Ground-state energy of soft matter in the plane with the flat-topped repulsion exp(−(r/2.2)³)

Identical classical particles lie in the plane at mean density 1, with the pair energy v(r) = exp(−(r/2.2)³). They may coincide. Bound e₀, the infimum of the energy per particle e over all periodic configurations, with any cell and any number of particles in it.

Bounds are rounded outwards (lower ones down, upper ones up). Unless stated otherwise, gaps come from the printed bounds, and shares of the gap are rounded so that they add up.

Poisson summation gives, for any smooth and rapidly falling radial h,
e = [ĥ(0) − h(0)]/2 + ½ Σ n (v − h)(r) + ½ Σ m ĥ(k),
where n is the mean number of partners at distance r, m ≥ 0 is the Bragg intensity at |k| > 0 (1 for each reciprocal vector of a lattice), and transforms use exp(−2πik·x). The first term is Cohn and Kumar's bound if h ≤ v and ĥ ≥ 0. Numerically v̂(0) = 13.7265, and v̂ dips to −0.40 at k = 0.36, so h = v isn't allowed. The triangular crystal has its first Bragg shell at 1.075, and putting that at the dip would take (1.075/0.36)² = 8.9 particles per site.

The best trial crystal from a wider scan, and four of its rivals, with each pair on a site costing v(0) = 1. Both v and e use the unrounded r, and e covers all shells, with the tail bounded.
crystal | per site | first three r (n) on other sites | v(r) | e, at most
triangular | 9 | 3.224 (54), 5.584 (54), 6.447 (54) | 0.0430, 7.9×10⁻⁸, 1.2×10⁻¹¹ | 5.16131
triangular | 8 | 3.039 (48), 5.264 (48), 6.079 (48) | 0.0716, 1.12×10⁻⁶, 6.9×10⁻¹⁰ | 5.2183
triangular | 10 | 3.398 (60), 5.886 (60), 6.796 (60) | 0.0251, 4.8×10⁻⁹, <10⁻¹² | 5.2530
triangular | 7 | 2.843 (42), 4.924 (42), 5.686 (42) | 0.116, 1.35×10⁻⁵, 3.2×10⁻⁸ | 5.427
square | 9 | 3 (36), 4.243 (36), 6 (36) | 0.0792, 0.000768, 1.5×10⁻⁹ | 5.440

A certificate of degree 3. With x = 0.12πr² and y = πk²/0.12, the transform takes x, x², x³ times e⁻ˣ to 1 − y, 2 − 4y + y², 6 − 18y + 9y² − y³ times 0.12^(−1) e⁻ʸ. So
h = (0.9999 + 0.1999x + 0.2345x² − 0.05354x³) e⁻ˣ has
ĥ = 0.12^(−1) (1.34756 − 0.17418y − 0.24736y² + 0.05354y³) e⁻ʸ.
Interval arithmetic proves h ≤ v and ĥ ≥ 0. It's nearly tight at r = 0 (v = 1.000, h = 0.9999), r = 3.25 (v = 0.03980, h = 0.03979) and k = 0.36 (ĥ = 6.0×10⁻⁵). With ĥ(0) = 11.2297 it gives e₀ ≥ 5.114.

Higher degrees, verified in the same way, with the best of five widths. Gaps are relative to the correlation energy, 1.702, by which the upper bound undercuts the 6.863 of uncorrelated particles. The shells (uncertified) are the first with a weight over 0.001 in the relaxed optimum, the cheapest n, m ≥ 0 that obey Poisson's formula to that degree. No configuration need have them.
degree | x/πr² | r (n) | k (m) | lower bound | gap | seconds (for that width)
3 | 0.12 | 0 (7.97), 3.25 (56.5) | 0.362 (6.29) | 5.1158 | 2.7% | 0.03
7 | 0.12 | 0 (7.88), 3.204 (53.5), 5.733 (84.7) | 0.361 (6.03), 0.645 (9.43) | 5.15582 | 0.32% | 0.05
15 | 0.12 | 0 (7.87), 3.2 (53.2), 5.548 (54.1) | 0.361 (6), 0.626 (6.1) | 5.15988 | 0.084% | 0.1
27 | 0.15 | 0 (7.87), 3.2 (53.2), 5.542 (53.2) | 0.361 (6), 0.625 (6) | 5.15996 | 0.079% | 0.2
Degree 41 gave no better verified bound. So 5.15996 ≤ e₀ ≤ 5.16131.

The gap, from unrounded values, shell by shell in the best trial state:
shell | n or m | share of gap
r = 0 | 8 | under 0.1%
r = 3.224 | 54 | 44.6%
r = 5.584 | 54 | 1.9%
k = 0.358 | 6 | 49.4%
k = 0.62 | 6 | 2.3%
k = 0.716 | 6 | 0.8%
Farther shells supply 1.0%.

The last h also proves e₀ ≥ 5.65996ρ − 0.5 at every density ρ. If no two particles are closer than r₀, h ≤ v is only needed beyond it, and degree 41 gives e ≥ 5.16254 for r₀ = 0.05. So no configuration that keeps all particles 0.05 apart can reach e₀.